Diffusion coefficient of a generalized exclusion process with up to 3 particles a site

Each site of an infinite chain holds 0 to 3 particles. Strings of adjacent sites change at these rates:
10 ⇌ 01: 1 both ways
11 ⇌ 02: 4 both ways
12 ⇌ 03: 1 both ways
20 ⇌ 11: 4 both ways
21 ⇌ 12: 1 both ways
22 ⇌ 13: 1 both ways
30 ⇌ 21: 1 both ways
31 ⇌ 22: 1 both ways
32 ⇌ 23: 3 both ways
In equilibrium the sites are independent, and 0, 1, 2, 3 have probabilities 27/40, 9/40, 3/40, 1/40. Particles are conserved, so there is no gap: if nothing else is conserved, hydrodynamics predicts that a wave of small wave number k relaxes at the rate Dk². Bound the Green–Kubo coefficient D.

Bounds are rounded outwards (lower ones down, upper ones up). Percentages come from the printed bounds, and the one after “at least” is rounded down.

The density is 9/20, and the particle number's variance per site is χ = 219/400. By the Varadhan–Spohn formula, Dχ is the infimum of ΣPc(d + δG)². The sum is over the forward moves, of probability P, rate c and particle displacement d, and δG is the change in any weighted count G of local patterns. G = 0 gives Dχ ≤ (243/1600) + (81/1600)(4) + (27/1600) + (81/1600)(4) + (27/1600) + (9/1600) + (27/1600) + (9/1600) + (3/1600)(3) = 999/1600, so D ≤ 333/292.

Upper bounds. Let N count a pattern, with * for any site. Scaling one count optimally removes b²/A, where b = ΣPc·d·δG and A = ΣPc·δG². For G = N(12) − N(21), the flux Pc, in units of 1/1280000, splits by (d, δG) as (1, −1): 178173, (1, 0): 540216, (1, 1): 68769, (1, 2): 12042. The distinct gains from a pattern of up to 2 sites that contains no 0, alone or less its mirror image:
G | b | A | D ≤
N(12) | −0.03333 | 0.1194 | 1.124
N(13) | 189/64000 | 0.02673 | 1.140
N(23) | 27/3200 | 207/16000 | 1.131
N(12) − N(21) | −0.06666 | 0.2306 | 1.106
N(13) − N(31) | 189/32000 | 0.04811 | 1.140
N(23) − N(32) | 27/1600 | 0.03495 | 1.126
Together, N(12) − N(21), N(23) − N(32) and N(13) − N(31) have A = [[0.2306,0.01053,−0.01166], [0.01053,0.03495,−0.01679], [−0.01166,−0.01679,0.04811]] and b = (−0.06666, 27/1600, 189/32000). The weights −A⁻¹b = (0.307, −0.719, −0.299) remove b·A⁻¹b, and give D ≤ 1.078.

Lower bounds. Take other reversible rates a, of either sign, on the same moves, such that forward minus backward rates in a window equal h(window less its last site) − h(window less its first). Then ΣPa·δG = 0 for every G, and Cauchy–Schwarz gives Dχ ≥ (ΣPad)²/Σ(Pa²/c).
With each rule padded to 2 sites, take a = 3 for 10→01, 8 for 11→02, 2 for 12→03, 8 for 20→11, 7 for 21→12, −1 for 22→13, 2 for 30→21, −1 for 31→22, −6 for 32→23. Then h = 3[1] + 8[2] + 2[3], where brackets test a pattern. So Dχ ≥ (1143/800)²/(1593/400), and D ≥ 0.9362.

Optimizing over all patterns, or all such rates, within a window:
sites | independent choices of a | D ≥ | D ≤ | seconds
2 | 3 | 0.9364 | 1.078 | <0.01
3 | 3 | 0.9364 | 1.0724 | 0.1
4 | 24 | 1.0631 | 1.0717 | 1
5 | 78 | 1.0647 | – | 1

So 1.0647 ≤ D ≤ 1.0717, a width of 0.65% of the upper bound. The uncorrelated estimate G = 0 is too high by at least 6.4%. With the same rates at other densities (a on 4 sites, G on 3):
density | bound from G = 0 | D ≥ | D ≤
393/10220 | 1.120 | 1.116 | 1.117
51/410 | 1.226 | 1.208 | 1.210
3/2 | 0.8500 | 0.6545 | 0.6876
51/20 | 1.196 | 1.075 | 1.096